Casimir inequalities for the spin-(½, 1) Heisenberg two-leg ladder

Each cell n ∈ ℤ has spins aₙ and bₙ of lengths ½ and 1 (ħ = 1), and

H = Σₙ [2 (aₙ·aₙ₊₁ + bₙ·bₙ₊₁) − aₙ·bₙ].

Bound the ground-state energy per cell, e, in exact rationals by adding angular momenta.

Bounds and percentage ranges are rounded outwards (lower ends down, upper ends up). The gap and percentages come from the printed bounds.

Averaged over n, let x = ⟨aₙ·aₙ₊₁⟩, y = ⟨bₙ·bₙ₊₁⟩ and z = ⟨aₙ·bₙ⟩, so that e = 2x + 2y − z. A block here is two groups of spins, with one coupling inside each and one between them. The pairs in a group of total length A add up to [A(A + 1) − Σs(s + 1)]/2, and groups of lengths A ≥ B have a scalar product in [−B(A + 1), AB]. A block's lowest level is a linear inequality on the means, and a linear program combines these.

Single bonds give x ≥ −3/4, y ≥ −2 and z ≤ 1/2, so e ≥ −3/2 − 4 − 1/2 = −6.

Blocks of three spins:
- a₂·(a₁ + a₃) ≥ −½×(1 + 1), so x ≥ −1/2 (the last optimum had −3/4).
- b₂·(b₁ + b₃) ≥ −1×(2 + 1), so y ≥ −3/2 (was −2).
Then e = 2x + 2y − z ≥ −1 − 3 − 1/2 = −9/2 = −4.5. An optimal point is x = −1/2, y = −3/2, z = 1/2. Such blocks of four, five or six gain nothing in x, y and z alone.

All two-group blocks of up to six among seven consecutive spins (ordered a₁, b₁, a₂, …), with 10 unknowns, stay at −9/2.

From above, take products of blocks in which two groups at full length are coupled to their least total spin. The projection theorem gives the moments, and a bond between blocks has their product. Periods of 1, 2, 3 and 4 cells were searched.
- Single spins, repeated every two cells: point a₁, b₁ up and a₂, b₂ down. Then x = −1/4, y = −1 and z = 1/2, so e ≤ −3.
- Pairs: nothing lower was found.
- Up to five spins, repeated every four cells: couple a₂ + a₄ (spin 1) with a₃ to total spin ½, pointing down, so that, for example, ⟨a₂·a₃⟩ = −1/2, ⟨aᶻ₂⟩ = −1/3 and ⟨aᶻ₃⟩ = 1/6; couple b₂ + b₄ (spin 2) with b₃ to total spin 1, pointing down, so that, for example, ⟨b₂·b₃⟩ = −3/2, ⟨bᶻ₂⟩ = −3/4 and ⟨bᶻ₃⟩ = 1/2; point a₁, b₁ up. Then x = (−2×1/6 − 2×1/2)/4 = −1/3, y = (−2×3/4 − 2×3/2)/4 = −9/8 and z = (1/2 + 2×1/4 + 1/12)/4 = 13/48, so e ≤ −51/16 = −3.1875.

Numerically, weighted clusters of 10 spins certify e ≥ −4.045 (0.6 s for the best cluster tried), and a matrix-product state of bond dimension 32 certifies e ≤ −3.946 (1 s). The gap between the rational bounds −9/2 and −51/16 is 1.31, about 33% of |e| ≈ 3.946. By the numerical bounds, the rational lower bound's own error is 34 to 43% of that gap.

The matrix-product state has x = −0.417, y = −1.368 and z = 0.376 (uncertified). Its excess over −9/2 is the sum of each inequality's slack times its multiplier:

inequality | slack | multiplier | product
x ≥ −1/2 | 0.083 | 2 | 0.166
y ≥ −3/2 | 0.132 | 2 | 0.264
z ≤ 1/2 | 0.124 | 1 | 0.124

These products, from the rounded means, add up to 0.554.